H₅⁴⁺ as an irregular planar cluster: a lower bound from the local energy, built term by term

An electron moves around these fixed nuclei, with positions (x, y, z) in bohr:
  1: charge 1 at (−1.3, 1.9, 0)
  2: charge 1 at (−0.2, −0.9, 0)
  3: charge 1 at (2.3, 2.3, 0)
  4: charge 1 at (−3.5, −0.9, 0)
  5: charge 1 at (2.7, −2.3, 0)
E is the ground-state energy. In atomic units, without the constant repulsion between the nuclei, H = −∇²/2 + V, where V is the sum over the nuclei of −(charge)/(distance from the nucleus). Write Δ for ∇².
A variational calculation with many Gaussians gives E ≈ −1.7474 (computed). The task is to prove a lower bound without a basis set.

Terms that are alike share a coefficient, and are written as sums:
  Σ is over all the nuclei
  Σ_A is over nucleus 1
  Σ_B is over nucleus 2
  Σ_C is over nucleus 3
  Σ_D is over nucleus 4
  Σ_F is over nucleus 5
  Σ_K is over the pair (1, 2), 3.0 apart
  Σ_L is over the pair (2, 5), 3.2 apart
  Σ_O is over the pair (1, 3), 3.6 apart
  Σ_P is over the pair (2, 3), 4.1 apart
Inside a sum, a is the electron's distance from the first nucleus and b from the second. So |∇a| = 1 and Δa = 2/a, and c = ∇a·∇b is the cosine of the angle between the directions to the two nuclei. Also r² = x² + y² + z².

The local energy of φ = exp(−S) is
  W = Hφ/φ = V + ΔS/2 − |∇S|²/2.
For any state ψ, integration by parts gives ⟨ψ|H − W|ψ⟩ = ∫|∇ψ − ψ∇φ/φ|²/2 ≥ 0, so E ≥ inf W (Barta's inequality). Here S must be finite inside the region. It may have cusps, but no kink across a surface, which would add a delta function to W. W is concave in the coefficients of S, so optimizing them is a convex problem with one constraint for each configuration, and only a few constraints are active. Adding a multiple of f to S changes W at the rate Δf/2 − ∇S·∇f. It can raise the best bound by at most its coefficient times the sum of these rates, weighted by the active constraints' Lagrange multipliers. Limits are for ε → 0⁺. Where W diverges, the constraint is that its leading coefficient is not negative, and the rates are those of that coefficient. The rates use the printed coefficients. Multipliers and optimized values are only computed. The multipliers add up to 1, apart from those where W diverges, and negligible ones are left out. “Proved” means that W ≥ the bound was verified for all configurations by interval arithmetic on boxes, with 1/r as a coordinate far away, and with each pole bounded through its coefficient. Proved bounds are rounded down, and the gaps and their percentages come from the bounds and E as printed.

Start with S = α Σ_A(a) + β Σ_B(a) + γ Σ_C(a) + δ Σ_D(a) + η Σ_F(a), a product of orbitals on all the nuclei. W's poles at the nuclei must not be negative, so α ≥ 1, β ≥ 1, γ ≥ 1, δ ≥ 1 and η ≥ 1. But far away all the ∇a are parallel, so |∇S|² tends to at least 25, and the best bound is only −25/2. S needs each cusp only near its own nucleus.

Each new term comes from a scan of simple ones, with additive constants sized from the variational calculation. Every candidate in turn is added, with all the coefficients roughly optimized, and one is picked by how close its bound comes to the computed E, with a penalty for a long formula. The other candidates shown are sampled afterwards, favouring those that gain, but leaving out any that beat it or nearly tie. Pairs of the candidates shown are tried too, though some may be skipped. A pair is kept only if it looks clearly better than those tried that include the term picked and have no tiny coefficient. The search also tries dropping a term that it added earlier. These tries are reported only when they are adopted.

Round 1. About 380 candidates are tried for a term ζf, including these:
  f = Σ_B(√(5 + a²)), Δf = Σ_B(3/√(5 + a²) − a²/((5 + a²)√(5 + a²))).
  f = Σ_L(ab/(0.5 + a + b)), Δf = Σ_L(2a/(b(0.5 + a + b)) + 2b/(a(0.5 + a + b)) + 2c/(0.5 + a + b) − 2a(2 + c)/(0.5 + a + b)² − 2b(2 + c)/(0.5 + a + b)² + 4ab(1 + c)/(0.5 + a + b)³).
  f = Σ_C(a²/(5 + a)), Δf = Σ_C(6/(5 + a) − 6a/(5 + a)² + 2a²/(5 + a)³).
  f = Σ_K(1/(a + b)), Δf = Σ_K(−2/(a(a + b)²) − 2/(b(a + b)²) + 4(1 + c)/(a + b)³).
  f = ln(Σ(exp(−a))), for which, with m for the sum, ∇m = Σ((−exp(−a))∇a), Δm = Σ((1 − 2/a) exp(−a)) and Δf = Δm/m − |∇m|²/m².
With all the coefficients optimized again:
  f | best ζ | bound
  Σ_B(√(5 + a²)) | −6.6 | −3.37
  Σ_L(ab/(0.5 + a + b)) | 3.9 | −5.45
  Σ_C(a²/(5 + a)) | −0.59 | −9.90
  Σ_K(1/(a + b)) | −12 | −7.27
  ln(Σ(exp(−a))) | −0.99 | −1.84
Keep ln(Σ(exp(−a))), so that S = α Σ_A(a) + β Σ_B(a) + γ Σ_C(a) + δ Σ_D(a) + η Σ_F(a) + ζ ln(Σ(exp(−a))).
With ζ = −1, η = 0.1, δ = 0.09, γ = 0.06, β = 0.15 and α = 0.13, E ≥ −1.843 is proved, which leaves a gap of 0.096 to the computed E.
At the optimum, the active constraints are:
  (1) (0.2, 0.4, 0.6), 1.5 from nucleus 2: multiplier 0.46
  (2) (−0.42, −1.56, 0), 0.70 from nucleus 2: multiplier 0.34
  (3) (−1.52, 2.37, 0), 0.52 from nucleus 1: multiplier 0.12
  (4) (−1.1, −0.1, 0.7), 1.4 from nucleus 2: multiplier 0.08
  (5) (2.3 + ε, 2.3, 0), on nucleus 3: εW → γ − 0.948ζ − 1 (to three digits), multiplier 0.029

Round 2. About 360 candidates are tried for a term κf, including these:
  f = Σ_O((a − b)³), Δf = Σ_O(−6a²/b + 30a + 6b²/a − 30b − 12ac + 12bc).
  f = Σ_K((a − b)⁴), Δf = Σ_K(8(a − b)³/a − 8(a − b)³/b + 24(1 − c)(a − b)²).
  f = ln(Σ_A(exp(−0.8a)) + 2 Σ_B(exp(−0.8a)) + Σ_C(exp(−0.8a)) + Σ_D(exp(−0.8a)) + Σ_F(exp(−0.8a))).
  f = Σ_O(b/(5 + a)), Δf = Σ_O(2/(b(5 + a)) − 2b/(a(5 + a)²) − 2c/(5 + a)² + 2b/(5 + a)³).
With all the coefficients optimized again:
  f | rates at (1), (2), (3), (4), (5) | weighted sum | best κ | bound
  Σ_O((a − b)³) | −4.6, −1.8, 17, 0.55, −39 | −1.8 | no gain (meaning under about 1% of what is left to gain)
  Σ_K((a − b)⁴) | 8.4, −80, −180, 9.8, 0 | −44 | −0.00035 | −1.829
  ln(Σ_A(exp(−0.8a)) + 2 Σ_B(exp(−0.8a)) + Σ_C(exp(−0.8a)) + Σ_D(exp(−0.8a)) + Σ_F(exp(−0.8a))) | 0.064, −0.096, −0.10, 0.038, −0.69 | −0.032 | −1.6 | −1.806
  Σ_O(b/(5 + a)) | 0.088, −0.058, −0.12, −0.045, 0.12 | 0.0062 | no gain
Keep ln(Σ_A(exp(−0.8a)) + 2 Σ_B(exp(−0.8a)) + Σ_C(exp(−0.8a)) + Σ_D(exp(−0.8a)) + Σ_F(exp(−0.8a))), so that S = α Σ_A(a) + β Σ_B(a) + γ Σ_C(a) + δ Σ_D(a) + η Σ_F(a) + ζ ln(Σ(exp(−a))) + κ ln(Σ_A(exp(−0.8a)) + 2 Σ_B(exp(−0.8a)) + Σ_C(exp(−0.8a)) + Σ_D(exp(−0.8a)) + Σ_F(exp(−0.8a))).
With κ = −1.57, ζ = 0.08, η = 0.1, δ = 0.04, γ = 0.005, β = −0.008 and α = 0.16, E ≥ −1.81 is proved, which leaves a gap of 0.063.
At the optimum, the active constraints are:
  (1) (−0.49, −1.54, 0), 0.70 from nucleus 2: multiplier 0.36
  (2) (0.1, 1, 0.3), 1.7 from nucleus 1: multiplier 0.32
  (3) (−0.61, 1.38, 0.87), 1.2 from nucleus 1: multiplier 0.22
  (4) (−1.5, 2.44, 0), 0.58 from nucleus 1: multiplier 0.1
  (5) (ε − 3.5, −0.9, 0), on nucleus 4: εW → δ − 0.936ζ − 0.66κ − 1 (to three digits), multiplier 0.0025

Round 3. The term ln(Σ(exp(−a))) now adds little, as the others alone can reach −1.807.
Drop it, so that S = α Σ_A(a) + β Σ_B(a) + γ Σ_C(a) + δ Σ_D(a) + η Σ_F(a) + κ ln(Σ_A(exp(−0.8a)) + 2 Σ_B(exp(−0.8a)) + Σ_C(exp(−0.8a)) + Σ_D(exp(−0.8a)) + Σ_F(exp(−0.8a))).
With κ = −1.47, η = 0.09, δ = 0.05, γ = 0.02, β = 0.002 and α = 0.14, E ≥ −1.808 is proved, which leaves a gap of 0.061.
At the optimum, the active constraints are:
  (1) (0.04, 0.9, 0.55), 1.8 from nucleus 1: multiplier 0.52
  (2) (−0.46, −1.55, 0), 0.70 from nucleus 2: multiplier 0.37
  (3) (−1.55, 2.41, 0), 0.57 from nucleus 1: multiplier 0.11

Round 4. About 370 candidates are tried for a term ζf, including these:
  f = ln(0.5 Σ_A(exp(−a)) + Σ_B(exp(−a)) + Σ_C(exp(−a)) + Σ_D(exp(−a)) + Σ_F(exp(−a))).
  f = ln(Σ_A(exp(−2a)) + Σ_B(exp(−2a)) + Σ_C(exp(−2a)) + Σ_D(exp(−2a)) + 2 Σ_F(exp(−2a))).
  f = Σ_P(1/(2 + ab)), Δf = Σ_P(−2a/(b(2 + ab)²) − 2b/(a(2 + ab)²) − 2c/(2 + ab)² + 2a²/(2 + ab)³ + 2b²/(2 + ab)³ + 4abc/(2 + ab)³).
  f = Σ_P(1/(5 + ab)), Δf = Σ_P(−2a/(b(5 + ab)²) − 2b/(a(5 + ab)²) − 2c/(5 + ab)² + 2a²/(5 + ab)³ + 2b²/(5 + ab)³ + 4abc/(5 + ab)³).
  f = ln(0.5 Σ_A(exp(−0.8a)) + Σ_B(exp(−0.8a)) + Σ_C(exp(−0.8a)) + Σ_D(exp(−0.8a)) + Σ_F(exp(−0.8a))).
With all the coefficients optimized again:
  f | rates at (1), (2), (3) | weighted sum | best ζ | bound
  ln(0.5 Σ_A(exp(−a)) + Σ_B(exp(−a)) + Σ_C(exp(−a)) + Σ_D(exp(−a)) + Σ_F(exp(−a))) | 0.17, −0.094, −0.10 | 0.043 | 0.64 | −1.791
  ln(Σ_A(exp(−2a)) + Σ_B(exp(−2a)) + Σ_C(exp(−2a)) + Σ_D(exp(−2a)) + 2 Σ_F(exp(−2a))) | 0.95, −0.43, −0.75 | 0.25 | 0.0053 | −1.806
  Σ_P(1/(2 + ab)) | −0.0034, 0.14, 0.031 | 0.053 | 0.035 | −1.805
  Σ_P(1/(5 + ab)) | −0.0039, 0.028, 0.021 | 0.011 | 0.32 | −1.804
  ln(0.5 Σ_A(exp(−0.8a)) + Σ_B(exp(−0.8a)) + Σ_C(exp(−0.8a)) + Σ_D(exp(−0.8a)) + Σ_F(exp(−0.8a))) | 0.073, −0.041, 0.040 | 0.027 | 0.97 | −1.790
Keep ln(0.5 Σ_A(exp(−0.8a)) + Σ_B(exp(−0.8a)) + Σ_C(exp(−0.8a)) + Σ_D(exp(−0.8a)) + Σ_F(exp(−0.8a))), so that S = α Σ_A(a) + β Σ_B(a) + γ Σ_C(a) + δ Σ_D(a) + η Σ_F(a) + κ ln(Σ_A(exp(−0.8a)) + 2 Σ_B(exp(−0.8a)) + Σ_C(exp(−0.8a)) + Σ_D(exp(−0.8a)) + Σ_F(exp(−0.8a))) + ζ ln(0.5 Σ_A(exp(−0.8a)) + Σ_B(exp(−0.8a)) + Σ_C(exp(−0.8a)) + Σ_D(exp(−0.8a)) + Σ_F(exp(−0.8a))).
With ζ = 0.96, κ = −2.4, η = 0.11, δ = 0.146, γ = 0.108, β = −0.062 and α = 0.098, E ≥ −1.791 is proved, which leaves a gap of 0.044.
At the optimum, the active constraints are:
  (1) (0.3, 1.1, 0.6), 1.9 from nucleus 1: multiplier 0.35
  (2) (−1.7, 0.3, 0.8), 1.8 from nucleus 1: multiplier 0.34
  (3) (−0.05, −1.66, 0), 0.77 from nucleus 2: multiplier 0.19
  (4) (−1.6, 2.4, 0), 0.58 from nucleus 1: multiplier 0.09
  (5) (0.4, −1.9, 0), 1.2 from nucleus 2: multiplier 0.03
  (6) (ε − 0.2, −0.9, 0), on nucleus 2: εW → β − 0.703κ − 0.65ζ − 1 (to three digits), multiplier 0.15

Round 5. About 360 candidates are tried for a term νf, including these:
  f = Σ_K((a − b)³), Δf = Σ_K(−6a²/b + 30a + 6b²/a − 30b − 12ac + 12bc).
  f = Σ_B(1/(5 + a²)), Δf = Σ_B(8a²/(5 + a²)³ − 6/(5 + a²)²).
  f = Σ_O(a/(5 + b)), Δf = Σ_O(2/(a(5 + b)) − 2a/(b(5 + b)²) − 2c/(5 + b)² + 2a/(5 + b)³).
  f = Σ_B(1/(2 + a²)), Δf = Σ_B(8a²/(2 + a²)³ − 6/(2 + a²)²).
With all the coefficients optimized again:
  f | rates at (1), (2), (3), (4), (5), (6) | weighted sum | best ν | bound
  Σ_K((a − b)³) | −1.7, −1.7, −27, 38, −17, −27 | −7.4 | −0.0022 | −1.780
  Σ_B(1/(5 + a²)) | 0.014, 0.016, −0.023, 0.031, 0.011, 0 | 0.0091 | 0.50 | −1.788
  Σ_O(a/(5 + b)) | 0.015, 0.026, −0.069, 0.033, −0.069, 0 | 0.0019 | no gain
  Σ_B(1/(2 + a²)) | 0.050, 0.056, −0.033, 0.047, 0.11, 0 | 0.038 | no gain
Keep Σ_K((a − b)³), so that S = α Σ_A(a) + β Σ_B(a) + γ Σ_C(a) + δ Σ_D(a) + η Σ_F(a) + κ ln(Σ_A(exp(−0.8a)) + 2 Σ_B(exp(−0.8a)) + Σ_C(exp(−0.8a)) + Σ_D(exp(−0.8a)) + Σ_F(exp(−0.8a))) + ζ ln(0.5 Σ_A(exp(−0.8a)) + Σ_B(exp(−0.8a)) + Σ_C(exp(−0.8a)) + Σ_D(exp(−0.8a)) + Σ_F(exp(−0.8a))) + ν Σ_K((a − b)³).
With ν = −0.002, ζ = 1, κ = −2.5, η = 0.113, δ = 0.17, γ = 0.13, β = −0.16 and α = 0.11, E ≥ −1.782 is proved, which leaves a gap of 0.035.
At the optimum, the active constraints are:
  (1) (−1.5, 0, 0.8), 1.8 from nucleus 2: multiplier 0.35
  (2) (0.5, 0.8, 0.6), 1.9 from nucleus 2: multiplier 0.21
  (3) (0.9, −1.3, 0.9), 1.5 from nucleus 2: multiplier 0.19
  (4) (−0.21, −1.07, 0.88), 0.90 from nucleus 2: multiplier 0.15
  (5) (−1.6, 2.4, 0), 0.58 from nucleus 1: multiplier 0.1
  (6) (ε − 0.2, −0.9, 0), on nucleus 2: εW → β − 0.703κ − 0.65ζ − 27.1ν − 1 (to three digits), multiplier 0.19

Round 6. About 360 candidates are tried for a term τf, including these:
  f = Σ_K((a − b)⁴).
  f = Σ_O(ln(a + b)), Δf = Σ_O(2/(a(a + b)) + 2/(b(a + b)) − 2(1 + c)/(a + b)²).
  f = Σ_F(a²/(5 + a)), Δf = Σ_F(6/(5 + a) − 6a/(5 + a)² + 2a²/(5 + a)³).
  f = Σ_D(ln(0.5 + a²)), Δf = Σ_D(6/(0.5 + a²) − 4a²/(0.5 + a²)²).
  f = ln(Σ_A(exp(−1.2a)) + 2 Σ_B(exp(−1.2a)) + Σ_C(exp(−1.2a)) + Σ_D(exp(−1.2a)) + Σ_F(exp(−1.2a))).
With all the coefficients optimized again:
  f | rates at (1), (2), (3), (4), (5), (6) | weighted sum | best τ | bound
  Σ_K((a − b)⁴) | 1.3, 0.87, 2.4, 21, −150, −110 | −32 | −0.00025 | −1.773
  Σ_O(ln(a + b)) | −0.039, 0.18, −0.10, −0.11, −0.11, 0 | −0.022 | −0.056 | −1.779
  Σ_F(a²/(5 + a)) | −0.193, 0.158, 0.499, 0.158, −0.944, 0 | −0.010 | no gain
  Σ_D(ln(0.5 + a²)) | 0.343, −0.199, −0.286, −0.0853, −0.283, 0 | −0.017 | no gain
  ln(Σ_A(exp(−1.2a)) + 2 Σ_B(exp(−1.2a)) + Σ_C(exp(−1.2a)) + Σ_D(exp(−1.2a)) + Σ_F(exp(−1.2a))) | 0.344, 0.361, 0.475, 0.0849, −0.253, −1.16 | 0.053 | 0.20 | −1.771
Keep ln(Σ_A(exp(−1.2a)) + 2 Σ_B(exp(−1.2a)) + Σ_C(exp(−1.2a)) + Σ_D(exp(−1.2a)) + Σ_F(exp(−1.2a))), so that S = α Σ_A(a) + β Σ_B(a) + γ Σ_C(a) + δ Σ_D(a) + η Σ_F(a) + κ ln(Σ_A(exp(−0.8a)) + 2 Σ_B(exp(−0.8a)) + Σ_C(exp(−0.8a)) + Σ_D(exp(−0.8a)) + Σ_F(exp(−0.8a))) + ζ ln(0.5 Σ_A(exp(−0.8a)) + Σ_B(exp(−0.8a)) + Σ_C(exp(−0.8a)) + Σ_D(exp(−0.8a)) + Σ_F(exp(−0.8a))) + ν Σ_K((a − b)³) + τ ln(Σ_A(exp(−1.2a)) + 2 Σ_B(exp(−1.2a)) + Σ_C(exp(−1.2a)) + Σ_D(exp(−1.2a)) + Σ_F(exp(−1.2a))).
With τ = 0.2, ν = −0.0012, ζ = 1.3, κ = −3.15, η = 0.11, δ = 0.17, γ = 0.124, β = −0.17 and α = 0.074, E ≥ −1.772 is proved, which leaves a gap of 0.025.

So far, S = 0.074 Σ_A(a) − 0.17 Σ_B(a) + 0.124 Σ_C(a) + 0.17 Σ_D(a) + 0.11 Σ_F(a) − 3.15 ln(Σ_A(exp(−0.8a)) + 2 Σ_B(exp(−0.8a)) + Σ_C(exp(−0.8a)) + Σ_D(exp(−0.8a)) + Σ_F(exp(−0.8a))) + 1.3 ln(0.5 Σ_A(exp(−0.8a)) + Σ_B(exp(−0.8a)) + Σ_C(exp(−0.8a)) + Σ_D(exp(−0.8a)) + Σ_F(exp(−0.8a))) − 0.0012 Σ_K((a − b)³) + 0.2 ln(Σ_A(exp(−1.2a)) + 2 Σ_B(exp(−1.2a)) + Σ_C(exp(−1.2a)) + Σ_D(exp(−1.2a)) + Σ_F(exp(−1.2a)))
gives E ≥ −1.772. The gap is 1.4% of the binding energy, −E.

The search went further. Those steps are left out, as each gained little or was not proved, but they did lead to a better bound. The best one proved is E ≥ −1.769, which leaves a gap of 0.022, and comes from
  S = 0.102 Σ_A(a) − 0.1377 Σ_B(a) + 0.11 Σ_C(a) + 0.15 Σ_D(a) + 0.107 Σ_F(a) − 3.04 ln(Σ_A(exp(−0.8a)) + 2 Σ_B(exp(−0.8a)) + Σ_C(exp(−0.8a)) + Σ_D(exp(−0.8a)) + Σ_F(exp(−0.8a))) + 1.2 ln(0.5 Σ_A(exp(−0.8a)) + Σ_B(exp(−0.8a)) + Σ_C(exp(−0.8a)) + Σ_D(exp(−0.8a)) + Σ_F(exp(−0.8a))) − 0.0013 Σ_K((a − b)³) + 0.2 ln(Σ_A(exp(−1.2a)) + 2 Σ_B(exp(−1.2a)) + Σ_C(exp(−1.2a)) + Σ_D(exp(−1.2a)) + Σ_F(exp(−1.2a))) − 0.07 Σ_K(ln(a + b)).